Delsarte–Yudin bounds for 28 axes on ℝP² with the flat-topped repulsion exp(−(r/0.5)³)

N = 28 undirected axes in ℝ³ act as classical particles. Two at an angle θ have the distance r = sin θ. The energy E sums exp(−(r/0.5)³) over all 378 pairs, and E₀ is its minimum. Particles may coincide.

Bounds are rounded outwards (lower ones down, upper ones up). Gaps and the slack on the trial come from the printed bounds, and shares of the slack are rounded so that they add up.

Write exp(−(r/0.5)³) as f(t), with t = cos²θ. The zonal polynomials of ℝP² are P₁ = (3t − 1)/2, P₂ = (35t² − 30t + 3)/8, P₃ = (231t³ − 315t² + 105t − 5)/16, P₄ = (6435t⁴ − 12012t³ + 6930t² − 1260t + 35)/128, P₅ = (46189t⁵ − 109395t⁴ + 90090t³ − 30030t² + 3465t − 63)/256, … By the addition theorem, each structure factor S_k = 1 + (1/14) Σ_pairs P_k(t) is a sum of squares. For h = Σ c_k P_k,
E = 392 c₀ − 14 h(1) + Σ_pairs (f − h) + 14 Σ_(k≥1) c_k S_k,
so E₀ ≥ 392 c₀ − 14 h(1) if h ≤ f and c₁, c₂, … ≥ 0. Numerically f = 0.125 + 0.457 P₁ + 0.384 P₂ + 0.135 P₃ − 0.0188 P₄ − 0.0448 P₅ − 0.0241 P₆ + … The negative P₄ term rules out h = f.

Linear programs find h, and interval arithmetic proves h ≤ f. The dual optimum (uncertified) gives a particle w partners at each contact point t, and its first negative S_k shows the least degree worth trying next.
degree | t (w) with w ≥ 0.01 | f(t) | lower bound | next S_k ≤ −0.002 (k ≤ 30) | seconds
1 | 0.309 (27) | 0.01 | 3.8 | S₂ = −8.9 | 0.04
2 | 0 (11.9), 0.552 (15.1) | 0.0003, 0.091 | 19.2 | S₃ = −6.7 | 0.03
3 | 0.08 (15.4), 0.579 (10.7), 1 (0.91) | 0.001, 0.112, 1 | 29.838 | S₆ = −1.8 | 0.04
6 | 0 (1.7), 0.097 (14.1), 0.593 (10.3), 1 (0.83) | 0.0003, 0.001, 0.125, 1 | 29.982 | S₇ = −0.84 | 0.04
8 | 0.053 (9), 0.137 (7), 0.596 (10.2), 1 (0.82) | 0.001, 0.002, 0.128, 1 | 30.051 | S₁₂ = −0.018 | 0.07
12 | 0.054 (9), 0.138 (6.9), 0.596 (10.2), 1 (0.82) | 0.001, 0.002, 0.128, 1 | 30.051 | S₂₀ = −0.79 | 0.09
20 | 0.049 (7.1), 0.086 (3.2), 0.143 (5.7), 0.596 (10.2), 1 (0.82) | 0.001, 0.001, 0.002, 0.128, 1 | 30.052 | – | 0.09

The best of 300 descents puts the particles on 15 sites, to within r = 0.02: 13 sites holding 2 and 2 sites holding 1. Between sites t runs from 0 to 0.672. Its S_k start 0.0045, 0.0042, 0.051, 1.3, 6.3, 0.66. Its verified energy gives 30.052 ≤ E₀ ≤ 30.586. Random positions average 47.36, so the correlation energy (the amount that the upper bound saves) is 16.77. Relative to the correlation energy, the gap is 160% at degree 1, 68% at 2, 4.5% at 3, 3.6% at 6, 3.2% at 8, 3.2% at 12 and 3.2% at 20.

A short certificate is exactly
h = 0.11209 + 0.4131 P₁ + 0.3479 P₂ + 0.1197 P₃ + 0.0002 P₄ + 0.007 P₆,
with h ≤ f proved on 22 subintervals. It has h(1) = 0.99999 against f(1) = 1, so E₀ ≥ 29.939. Its slack on the trial is 0.647. From unrounded values, the S_k supply 31.0% of that, including S₁ (4.1%), S₂ (3.1%), S₃ (13.3%) and S₆ (10.0%). The table shares out the rest, assigning the trial's pairs to the nearest local minimum of f − h.
t | P₁, P₂, P₃, P₄, P₆ | f | h | pairs | share of slack
0 | −0.5, 0.375, −0.313, 0.273, 0.226 | 0.00034 | 0.00023 | 48 | 2.5%
0.097 | −0.355, 0.052, 0.152, −0.253, −0.158 | 0.00104 | 0.00092 | 173 | 23.8%
0.593 | 0.39, −0.31, −0.333, 0.122, 0.001 | 0.12528 | 0.12517 | 144 | 42.7%
1 | 1, 1, 1, 1, 1 | 1.00000 | 0.99999 | 13 | under 0.1%

The same h gives E₀ ≥ 0.056045N² − 0.499995N for every N.
N | lower | trial's sites × occupancy | upper
26 | 24.886 | 11×2 + 4×1 | 25.603
27 | 27.356 | 12×2 + 3×1 | 28.022
28 | 29.939 | 13×2 + 2×1 | 30.586
29 | 32.633 | 14×2 + 1×1 | 33.284
30 | 35.440 | 15×2 | 36.135

Must particles come close? If all pairs have r ≥ r₀, h ≤ f is only needed there, and degree 30 gives E ≥ 30.173 for r₀ = 0.05, E ≥ 30.538 for r₀ = 0.1 and E ≥ 31.69 for r₀ = 0.2. The last exceeds the upper bound, so every ground state has a pair with r < 0.2.